Rotating before bounding: the Ising model in a tilted field on a triangle

Each site has a spin ½ with Pauli matrices X, Y, Z, and a string is a product of these. Enclose the lowest eigenvalue E₀ of
  (a) H = Z₁Z₂ + Z₁Z₃ + Z₂Z₃ − 5X₁ − 5X₂ − 5X₃ − Z₁ − Z₂ − Z₃
  (b) H = −Z₁Z₂ − Z₁Z₃ − Z₂Z₃ − 3X₁ − 3X₂ − 3X₃ − 2Z₁ − 2Z₂ − 2Z₃
  (c) H = −Z₁Z₂ − 2Z₁Z₃ − Z₂Z₃ − 4X₁ − 4X₂ − 4X₃ − Z₁ − Z₂ − 2Z₃

Bounds, including intermediate ones, are rounded outwards (lower ones down, upper ones up). Percentages come from the rounded numbers as printed.

(a) A sum Σ aP of mutually anticommuting strings squares to Σ a², so it is at least −√(Σ a²). Splitting the terms into such groups,
  −5X₁ − Z₁ ≥ −√(25 + 1) = −√26
  −5X₂ − Z₂ ≥ −√(25 + 1) = −√26
  −5X₃ − Z₃ ≥ −√(25 + 1) = −√26
  Z₁Z₂ + Z₁Z₃ + Z₂Z₃ ≥ −3 (term by term)
and E₀ ≥ −3 − 3√26 ≥ −18.2971.

A unitary U = exp(iθG/2) keeps the spectrum but changes this bound, so G and θ can be chosen to improve it. A string P that anticommutes with G becomes U†PU = cP + i·sPG, where c = cos θ and s = sin θ. G = Y₁ with c = 0.96, s = 0.28 sends
  Z₁Z₂ → 0.96Z₁Z₂ + 0.28X₁Z₂, Z₁Z₃ → 0.96Z₁Z₃ + 0.28X₁Z₃, −5X₁ → −4.8X₁ + 1.4Z₁, −Z₁ → −0.96Z₁ − 0.28X₁
and gives H′ = 0.96Z₁Z₂ + 0.28X₁Z₂ + 0.96Z₁Z₃ + 0.28X₁Z₃ + Z₂Z₃ − 5.08X₁ + 0.44Z₁ − 5X₂ − 5X₃ − Z₂ − Z₃.
G = Y₂ with c = 0.96, s = 0.28 sends
  0.96Z₁Z₂ → 0.9216Z₁Z₂ + 0.2688Z₁X₂, 0.28X₁Z₂ → 0.2688X₁Z₂ + 0.0784X₁X₂, Z₂Z₃ → 0.96Z₂Z₃ + 0.28X₂Z₃, −5X₂ → −4.8X₂ + 1.4Z₂, −Z₂ → −0.96Z₂ − 0.28X₂
and gives H″ = 0.9216Z₁Z₂ + 0.2688Z₁X₂ + 0.2688X₁Z₂ + 0.0784X₁X₂ + 0.96Z₁Z₃ + 0.28X₁Z₃ + 0.96Z₂Z₃ + 0.28X₂Z₃ − 5.08X₁ + 0.44Z₁ − 5.08X₂ + 0.44Z₂ − 5X₃ − Z₃.

Grouping again,
  −5.08X₁ + 0.2688Z₁X₂ + 0.9216Z₁Z₂ ≥ −5.17
  0.44Z₁ + 0.0784X₁X₂ + 0.2688X₁Z₂ ≥ −0.522
  −5.08X₂ + 0.96Z₂Z₃ ≥ −5.17
  0.44Z₂ + 0.28X₂Z₃ ≥ −0.522
  −5X₃ − Z₃ ≥ −5.1
  0.28X₁Z₃ + 0.96Z₁Z₃ ≥ −1
so E₀ ≥ −17.484.

For an upper bound, use the rotated H and take the state with X₁ = X₂ = X₃ = 1. Only products of the fixed strings have nonzero means, so ⟨Z₁Z₂⟩ = ⟨Z₁X₂⟩ = ⟨X₁Z₂⟩ = ⟨Z₁Z₃⟩ = ⟨X₁Z₃⟩ = ⟨Z₂Z₃⟩ = ⟨X₂Z₃⟩ = ⟨Z₁⟩ = ⟨Z₂⟩ = ⟨Z₃⟩ = 0, ⟨X₁X₂⟩ = 1. This gives ⟨H″⟩ = 0.0784 − 5.08 − 5.08 − 5 = −15.0816.

Hence −17.484 ≤ E₀ ≤ −15.0816, a gap of 16% of the trial energy's depth below the spectrum's mean (at 0). Numerically (uncertified) E₀ ≈ −15.3426, so the lower bound has 89% of the slack.

(b) Grouping the terms,
  −3X₁ − 2Z₁ ≥ −√(9 + 4) = −√13
  −3X₂ − 2Z₂ ≥ −√(9 + 4) = −√13
  −3X₃ − 2Z₃ ≥ −√(9 + 4) = −√13
  −Z₁Z₂ − Z₁Z₃ − Z₂Z₃ ≥ −3 (term by term)
and E₀ ≥ −3 − 3√13 ≥ −13.8167.

G = Y₁Z₂ with c = 0.96, s = 0.28 sends
  −Z₁Z₂ → −0.96Z₁Z₂ − 0.28X₁, −Z₁Z₃ → −0.96Z₁Z₃ − 0.28X₁Z₂Z₃, −3X₁ → −2.88X₁ + 0.84Z₁Z₂, −3X₂ → −2.88X₂ − 0.84Y₁Y₂, −2Z₁ → −1.92Z₁ − 0.56X₁Z₂
and gives H′ = −0.12Z₁Z₂ − 3.16X₁ − 0.96Z₁Z₃ − 0.28X₁Z₂Z₃ − Z₂Z₃ − 2.88X₂ − 0.84Y₁Y₂ − 3X₃ − 1.92Z₁ − 0.56X₁Z₂ − 2Z₂ − 2Z₃.

Grouping again,
  −3.16X₁ − 1.92Z₁ − 0.84Y₁Y₂ ≥ −3.792
  −2.88X₂ − 2Z₂ ≥ −3.507
  −0.56X₁Z₂ − 0.96Z₁Z₃ ≥ −1.112
  −0.12Z₁Z₂ − 0.28X₁Z₂Z₃ ≥ −0.305
  −3X₃ − 2Z₃ ≥ −3.606
  −Z₂Z₃ ≥ −1
so E₀ ≥ −13.322.

For an upper bound, use the original H and take these blocks side by side (unnormalized, with Z = 1 on ↑):
  6|↑↑⟩ + 2|↑↓⟩ + 2|↓↑⟩ + |↓↓⟩ on sites 1 and 3, with ⟨X₁⟩ = ⟨X₃⟩ = 28/45, ⟨Z₁⟩ = ⟨Z₃⟩ = 7/9, ⟨Z₁Z₃⟩ = 29/45
  3|↑⟩ + |↓⟩ on site 2, with ⟨X₂⟩ = 3/5, ⟨Z₂⟩ = 4/5
A term's mean is the product of its parts' means in the blocks. This gives ⟨H⟩ = −(7/9)·(4/5) − 29/45 − (4/5)·(7/9) − 3·(28/45) − 3·(3/5) − 3·(28/45) − 2·(7/9) − 2·(4/5) − 2·(7/9) = −182/15 ≤ −12.1333.

Hence −13.322 ≤ E₀ ≤ −12.1333, a gap of 9.8% of the trial energy's depth below the spectrum's mean (at 0). Numerically E₀ ≈ −12.1792, so the lower bound has 96% of the slack.

(c) Grouping the terms,
  −4X₁ − 2Z₁Z₃ ≥ −√(16 + 4) = −2√5
  −4X₂ − Z₂ ≥ −√(16 + 1) = −√17
  −4X₃ − 2Z₃ ≥ −√(16 + 4) = −2√5
  −Z₁ − Z₁Z₂ − Z₂Z₃ ≥ −3 (term by term)
and E₀ ≥ −3 − 4√5 − √17 ≥ −16.0674.

G = Y₂ with c = 0.96, s = 0.28 sends
  −Z₁Z₂ → −0.96Z₁Z₂ − 0.28Z₁X₂, −Z₂Z₃ → −0.96Z₂Z₃ − 0.28X₂Z₃, −4X₂ → −3.84X₂ + 1.12Z₂, −Z₂ → −0.96Z₂ − 0.28X₂
and gives H′ = −0.96Z₁Z₂ − 0.28Z₁X₂ − 2Z₁Z₃ − 0.96Z₂Z₃ − 0.28X₂Z₃ − 4X₁ − 4.12X₂ + 0.16Z₂ − 4X₃ − Z₁ − 2Z₃.
G = Y₁ with c = 0.96, s = 0.28 sends
  −0.96Z₁Z₂ → −0.9216Z₁Z₂ − 0.2688X₁Z₂, −0.28Z₁X₂ → −0.2688Z₁X₂ − 0.0784X₁X₂, −2Z₁Z₃ → −1.92Z₁Z₃ − 0.56X₁Z₃, −4X₁ → −3.84X₁ + 1.12Z₁, −Z₁ → −0.96Z₁ − 0.28X₁
and gives H″ = −0.9216Z₁Z₂ − 0.2688X₁Z₂ − 0.2688Z₁X₂ − 0.0784X₁X₂ − 1.92Z₁Z₃ − 0.56X₁Z₃ − 0.96Z₂Z₃ − 0.28X₂Z₃ − 4.12X₁ + 0.16Z₁ − 4.12X₂ + 0.16Z₂ − 4X₃ − 2Z₃.

Grouping again,
  −4.12X₁ − 1.92Z₁Z₃ ≥ −4.546
  0.16Z₁ ≥ −0.16
  −4.12X₂ − 0.96Z₂Z₃ ≥ −4.231
  −0.0784X₁X₂ + 0.16Z₂ ≥ −0.179
  −0.2688Z₁X₂ − 0.9216Z₁Z₂ − 0.56X₁Z₃ ≥ −1.112
  −0.2688X₁Z₂ − 0.28X₂Z₃ ≥ −0.389
  −4X₃ − 2Z₃ ≥ −4.473
so E₀ ≥ −15.09.

For an upper bound, use the original H and take the state:
  7|↑↑↑⟩ + 3|↑↑↓⟩ + 4|↑↓↑⟩ + 2|↑↓↓⟩ + 3|↓↑↑⟩ + 2|↓↑↓⟩ + 2|↓↓↑⟩ + 2|↓↓↓⟩ on sites 1, 2 and 3, with ⟨X₁⟩ = ⟨X₃⟩ = 26/33, ⟨Z₁⟩ = ⟨Z₃⟩ = 19/33, ⟨X₂⟩ = 8/9, ⟨Z₂⟩ = 43/99, ⟨Z₁Z₂⟩ = ⟨Z₂Z₃⟩ = 1/3, ⟨Z₁Z₃⟩ = 47/99
This gives ⟨H⟩ = −1/3 − 2·(47/99) − 1/3 − 4·(26/33) − 4·(8/9) − 4·(26/33) − 19/33 − 43/99 − 2·(19/33) = −150/11 ≤ −13.6363.

Hence −15.09 ≤ E₀ ≤ −13.6363, a gap of 11% of the trial energy's depth below the spectrum's mean (at 0). Numerically E₀ ≈ −13.6757, so the lower bound has 97% of the slack.